When does a Dirac level dive? Critical couplings of a uniform ball of charge in two dimensions

In the continuum in two dimensions (ħ = c = 1, unit mass), the radial Dirac equations are G′ + κG/r = (1 + E − V)F and F′ − κF/r = (1 − E + V)G. Here V = −ζf, with f = (3 − r²/16)/8 for r < 4 and 1/r beyond. For κ = −1/2, 1/2 and −3/2, bound the ζ at which the lowest level reaches the lower continuum, E = −1. Errors are relative to that ζ.

Bounds are rounded outwards (lower ones down, upper ones up). Errors come from the printed numbers.

At E = −1, eliminating F leaves the form ∫[(G′ + κG/r)²/(ζf) + (2 − ζf)G²] dr, which is positive until the level dives. Completing the square with any y(r) gives ζ ≥ inf L, where L = (2 + y′ − 2κy/r)/((1 + y²)f). Setting the form to zero for a trial G, with averages in G², gives ζ ≤ (1 + √(1 + PK))/P, with P = ⟨f⟩ and K = ⟨(G′/G + κ/r)²/f⟩. From a simple start, and with coefficients from convex optimization, each step adds the term that does best and can be rounded and proved in interval arithmetic, with near ties going to the shorter formula. A few of the others, picked by rank, are compared with it, using unrounded and uncertified optima. The tables give L at a few radii, the lower bound's error, and the time to round and prove it. Errors are measured from the middle of a validated node count's interval.

Take κ = −1/2.
1. With y = 0.2, L = (2 + 0.2/r)/(1.04f) ≥ 5.72, tightest at r ≈ 1.3.
2. Adding r/√(25 + r²) removes 82% of the error. That gain would be 94% as large with e^(−0.2r) and 29% with r/(4 + r²). The constant drops out. With y = 0.8r/√(25 + r²), y′ + y/r = 0.8(50 + r²)/(25 + r²)^(3/2) and L ≥ 6.083, tightest at r ≈ 1.9.
3. Adding r/(25 + r²) removes 82% of the error. That gain would be 63% as large with r/√(4 + r²) and under 1% with √r. With y = 2.1r/√(25 + r²) − 6.68r/(25 + r²), y′ + y/r = 2.1(50 + r²)/(25 + r²)^(3/2) − 334/(25 + r²)² and L ≥ 6.147, tightest at r ≈ 0 and 2.3.
4. Adding r/√(4 + r²) removes 59% of the error. That gain would be 93% as large with r/(4 + r²) and 30% with r/(0.25 + r²). With y = 2.6r/√(25 + r²) − 10.2r/(25 + r²) + 0.0864r/√(4 + r²), y′ + y/r = 2.6(50 + r²)/(25 + r²)^(3/2) − 510/(25 + r²)² + 0.0864(8 + r²)/(4 + r²)^(3/2) and L ≥ 6.1552, tightest at r ≈ 1.0 and 2.7.
A node count gives 6.16090 < ζ < 6.16091.
step | L(0.2) | L(0.69) | L(1.4) | L(2.4) | L(4) | error | time
1 | 7.70 | 5.93 | 5.73 | 6.07 | 7.88 | 7.2% | 10 ms
2 | 6.184 | 6.159 | 6.102 | 6.120 | 7.045 | 1.3% | 50 ms
3 | 6.149 | 6.152 | 6.154 | 6.148 | 6.489 | 0.23% | 70 ms
4 | 6.1605 | 6.1566 | 6.1567 | 6.1568 | 6.334 | 0.093% | 0.2 s
G = √r e^(−0.63r) has P ≈ 0.346629 and K = ⟨0.63²/f⟩ ≈ 1.16588, so ζ ≤ 6.31 (2.4%). G = √r e^(−0.17r²) has P ≈ 0.352042 and K = ⟨(0.34r)²/f⟩ ≈ 1.04418, so ζ ≤ 6.1625 (0.026%).

Take κ = 1/2.
1. With y = −0.2, L = (2 + 0.2/r)/(1.04f) ≥ 5.72, tightest at r ≈ 1.3.
2. Adding 1/√r removes 87% of the error. That gain would be 99% as large with ln(1 + 5r). With y = 1.14 − 1.76/√r, y′ − y/r = −1.14/r + 2.64/r^(3/2) and L ≥ 6.77, tightest at r ≈ 2.4.
3. Adding r e^(−0.5r) removes 68% of the error. That gain would be 82% as large with r/(4 + r²). With y = 1.64 − 1.95/√r − 0.476r e^(−0.5r), y′ − y/r = −1.64/r + 2.925/r^(3/2) + 0.238r e^(−0.5r) and L ≥ 6.873, tightest at r ≈ 1.1 and 2.8.
A node count gives 6.92258 < ζ < 6.92259.
step | L(0.3) | L(1.1) | L(1.9) | L(2.9) | L(4) | error | time
1 | 6.85 | 5.74 | 5.84 | 6.43 | 7.88 | 17% | 9 ms
2 | 7.19 | 6.90 | 6.82 | 6.85 | 7.66 | 2.2% | 90 ms
3 | 7.433 | 6.873 | 6.896 | 6.875 | 7.151 | 0.72% | 0.1 s
G = r^(3/2) e^(−0.9r) has P ≈ 0.328395 and K = ⟨(2/r − 0.9)²/f⟩ ≈ 2.23471, so ζ ≤ 7.06 (2.0%). G = r^(3/2) e^(−0.19r²) has P ≈ 0.333956 and K = ⟨(2/r − 0.38r)²/f⟩ ≈ 2.17107, so ζ ≤ 6.9273 (0.068%).

Take κ = −3/2.
1. With y = 0.3, L = (2 + 0.9/r)/(1.09f) ≥ 6.53, tightest at r ≈ 2.0.
2. Adding r/√(100 + r²) removes 83% of the error. That gain would be 95% as large with r/(100 + r²). The constant drops out. With y = 1.7r/√(100 + r²), y′ + 3y/r = 1.7(400 + 3r²)/(100 + r²)^(3/2) and L ≥ 6.943, tightest at r ≈ 2.5.
3. Adding r/√(25 + r²) removes 71% of the error. That gain would be 99% as large with r/(25 + r²). With y = 3.6r/√(100 + r²) − 1.016r/√(25 + r²), y′ + 3y/r = 3.6(400 + 3r²)/(100 + r²)^(3/2) − 1.016(100 + 3r²)/(25 + r²)^(3/2) and L ≥ 7.005, tightest at r ≈ 0 and 2.4.
A node count gives 7.03006 < ζ < 7.03007.
step | L(0.6) | L(1.3) | L(2.1) | L(3) | L(4) | error | time
1 | 8.63 | 6.83 | 6.54 | 6.93 | 8.17 | 7.1% | 10 ms
2 | 7.122 | 7.046 | 6.957 | 6.990 | 7.463 | 1.2% | 40 ms
3 | 7.009 | 7.014 | 7.008 | 7.022 | 7.281 | 0.36% | 90 ms
G = r^(3/2) e^(−0.91r) has P ≈ 0.329328 and K = ⟨0.91²/f⟩ ≈ 2.57352, so ζ ≤ 7.17 (2.0%). G = r^(3/2) e^(−0.19r²) has P ≈ 0.333956 and K = ⟨(0.38r)²/f⟩ ≈ 2.45686, so ζ ≤ 7.0347 (0.066%).

The local and trial bounds alone prove that κ = −1/2 dives before κ = 1/2, and prove that κ = 1/2 dives before κ = −3/2.